Ground-state bootstrap of coupled anharmonic modes

On the whole of ℝ², with ħ = 1, H = ½(p_x² + p_y²) + V and
  V = 2x² + 0.5x⁴ + 0.5y² + 0.5y⁴ − 2x²y + 0.5xy² − 0.1y³.
Bound the ground energy E₀ on both sides.

Bounds, including derived ones, are rounded outwards (lower ones down, upper ones up). Widths and growth factors come from the printed numbers, and keep two significant digits.

The partial derivatives of V are
  V_x = 2x³ − 4xy + 0.5y² + 4x
  V_y = 2y³ − 2x² + xy − 0.3y² + y
Stationarity, ⟨[H, O]⟩ = 0, gives
  O = xp_x: ⟨p_x²⟩ = 2⟨x⁴⟩ − 4⟨x²y⟩ + 0.5⟨xy²⟩ + 4⟨x²⟩
  O = yp_y: ⟨p_y²⟩ = 2⟨y⁴⟩ − 2⟨x²y⟩ + ⟨xy²⟩ − 0.3⟨y³⟩ + ⟨y²⟩
  O = p_x: 2⟨x³⟩ − 4⟨xy⟩ + 0.5⟨y²⟩ + 4⟨x⟩ = 0
  O = p_y: 2⟨y³⟩ − 2⟨x²⟩ + ⟨xy⟩ − 0.3⟨y²⟩ + ⟨y⟩ = 0
So E₀ = ⟨ε⟩, with ε = 1.5x⁴ + 1.5y⁴ − 5x²y + 1.25xy² − 0.25y³ + 4x² + y².

Every state has ⟨O†O⟩ ≥ 0, and the ground state also has ⟨O†[H, O]⟩ ≥ 0, as O cannot lower its energy. For O = ∂_x + W, with a polynomial W, these are ⟨P⟩ ≥ 0 and ⟨N⟩ ≥ 0, where
  P = xV_x + W² − W_x, N = ½V_xx − 2WV_x + 0.5|∇W|², and likewise in the other variables.

From below:
  O = ∂_x + 0.01 + 2x + 0.01y − 0.36xy + 0.27y²: P₁ = 2x⁴ + 0.1296x²y² − 0.1944xy³ + 0.0729y⁴ − 5.44x²y + 1.5728xy² + 0.0054y³ + 8x² + 0.0328xy + 0.0055y² + 0.04x + 0.3602y − 1.9999
  O = ∂_y − 0.09 + 0.01x + 1.3y − 0.98x² + 0.01xy + 0.21y²: P₂ = 0.9604x⁴ − 0.0196x³y − 0.4115x²y² + 0.0042xy³ + 2.0441y⁴ − 0.0196x³ − 4.5478x²y + 1.0302xy² + 0.246y³ + 0.1765x² + 0.0242xy + 2.6522y² − 0.0118x − 0.654y − 1.2919
  ε − 0.5P₁ − 0.5P₂ = 0.0198x⁴ + 0.0098x³y + 0.14095x²y² + 0.0951xy³ + 0.4415y⁴ + 0.0098x³ − 0.0061x²y − 0.0515xy² − 0.3757y³ − 0.08825x² − 0.0285xy − 0.32885y² − 0.0141x + 0.1469y + 1.6459
This equals 1.504 + vᵀGv, where the positive pivots of G's Gaussian elimination show that it is a sum of squares:
  v = (y², xy, x², y, x, 1), G = [0.4415, 0.04755, 0.0555, −0.18785, 0.0002, −0.218; 0.04755, 0.02995, 0.0049, −0.02595, 0.00638, −0.0195; 0.0555, 0.0049, 0.0198, −0.00943, 0.0049, −0.0465; −0.18785, −0.02595, −0.00943, 0.10715, 0.00525, 0.07345; 0.0002, 0.00638, 0.0049, 0.00525, 0.00475, −0.00705; −0.218, −0.0195, −0.0465, 0.07345, −0.00705, 0.1419], pivots ≈ 0.44, 0.025, 0.013, 0.011, 9.1×10⁻⁴, 0.0047
Hence E₀ ≥ 1.504.

From above:
  O = ∂_x + 2.6x − 0.2y: N₃ = −10.4x⁴ + 0.8x³y + 20.8x²y − 4.2xy² + 0.2y³ − 17.8x² + 1.6xy − 2y + 5.4
  O = ∂_y − 0.2x + 2.8y: N₄ = 0.8xy³ − 11.2y⁴ − 0.8x³ + 11.6x²y − 5.72xy² + 1.68y³ + 0.4xy − 2.6y² + 0.5x − 0.3y + 4.44
  −ε − 0.23N₃ − 0.19N₄ − 0.07V_x + 0.03V_y = 0.892x⁴ − 0.184x³y − 0.152xy³ + 0.628y⁴ + 0.012x³ − 1.988x²y + 0.8028xy² − 0.0552y³ + 0.034x² − 0.134xy − 0.55y² − 0.375x + 0.547y − 2.0856
This equals −2.7 + vᵀGv:
  v = (y², xy, x², y, x, 1), G = [0.628, −0.076, −0.23, −0.0276, 0.24, −0.45; −0.076, 0.46, −0.092, 0.1614, −0.5, 0.09; −0.23, −0.092, 0.892, −0.494, 0.006, −0.28; −0.0276, 0.1614, −0.494, 0.35, −0.157, 0.2735; 0.24, −0.5, 0.006, −0.157, 0.594, −0.1875; −0.45, 0.09, −0.28, 0.2735, −0.1875, 0.6144], pivots ≈ 0.63, 0.45, 0.78, 0.018, 0.0090, 0.025
Hence E₀ ≤ 2.7.

Give weight 1 to x and y and weight 2 to each momentum. Both conditions, for all O up to a total weight, and stationarity, for products of two such O, form a semidefinite program in the moments. Its least and greatest ⟨H⟩ bound E₀, and its duals are checked exactly. The width between the bounds is relative to the zero-point energy, E₀ − min V ≈ 1.69.

constraints | free moments | lower | upper | width | seconds
⟨V⟩ with position moments only | 14 | −0.0001 | none | — | 0.01
weight 2, without ⟨O†[H, O]⟩ ≥ 0 | 11 | 1.54 | none | — | 0.02
weight 2 (8 operators) | 17 | 1.54 | 2.37 | 0.49 | 0.04
weight 3 (16 operators) | 35 | 1.6858 | 1.709 | 0.014 | 0.1
weight 4 (30 operators) | 52 | 1.688915 | 1.68925 | 2.0×10⁻⁴ | 0.5
weight 5 (50 operators) | 85 | 1.68893126 | 1.68893147 | 1.2×10⁻⁷ | 2

Trial states give E₀ ≤ 1.719 (Hartree product) and E₀ ≤ 1.68893129 (44 oscillator states a variable). The bootstrap's upper bound passes the first at weight 3.

With constraints left out at weight 4, each bound's distance from the opposite end of the best interval, [1.68893126, 1.68893129], grows by the factor in brackets:

restriction | lower | upper
momenta appear in no product | 1.6804 (×520) | 2.24 (×1700)
no product of two momenta | 1.688859 (×4.4) | 1.68938 (×1.4)
no O above weight 2 mixes variables | 1.68848 (×28) | 1.702 (×41)
no O of weight 4 acts on x | 1.68813 (×49) | 1.6918 (×9.0)
no O of weight 4 acts on y | 1.6877 (×76) | 1.6988 (×31)

The same constraints bound other means. The further columns are uncertified.

mean of | certified at weight 4 | a loose optimum at weight 2, without ⟨O†[H, O]⟩ ≥ 0 | Hartree product state
x | [−0.05846, −0.05818] | −0.071 | −0.039
y | [0.22698, 0.22741] | 0.21 | 0.21
x² | [0.25559, 0.25589] | 0.27 | 0.24
y² | [0.36805, 0.36865] | 0.44 | 0.35
xy | [−0.03676, −0.03646] | −0.046 | −0.0081
x⁴ | [0.19436, 0.19493] | 0.11 | 0.16
p_x² | [1.03695, 1.03740] | 0.95 | 1.06

The covariance of x and y is in [−0.02356, −0.02316], so they are anticorrelated. The variance of x is at least 0.252, so the dipole sum rule makes its polarizability at least 4 × 0.252² ≥ 0.254. The harmonic approximation min V + ½Σω, with min V ≈ 0 and ω ≈ 1, 2, gives 1.5, which is provably too low.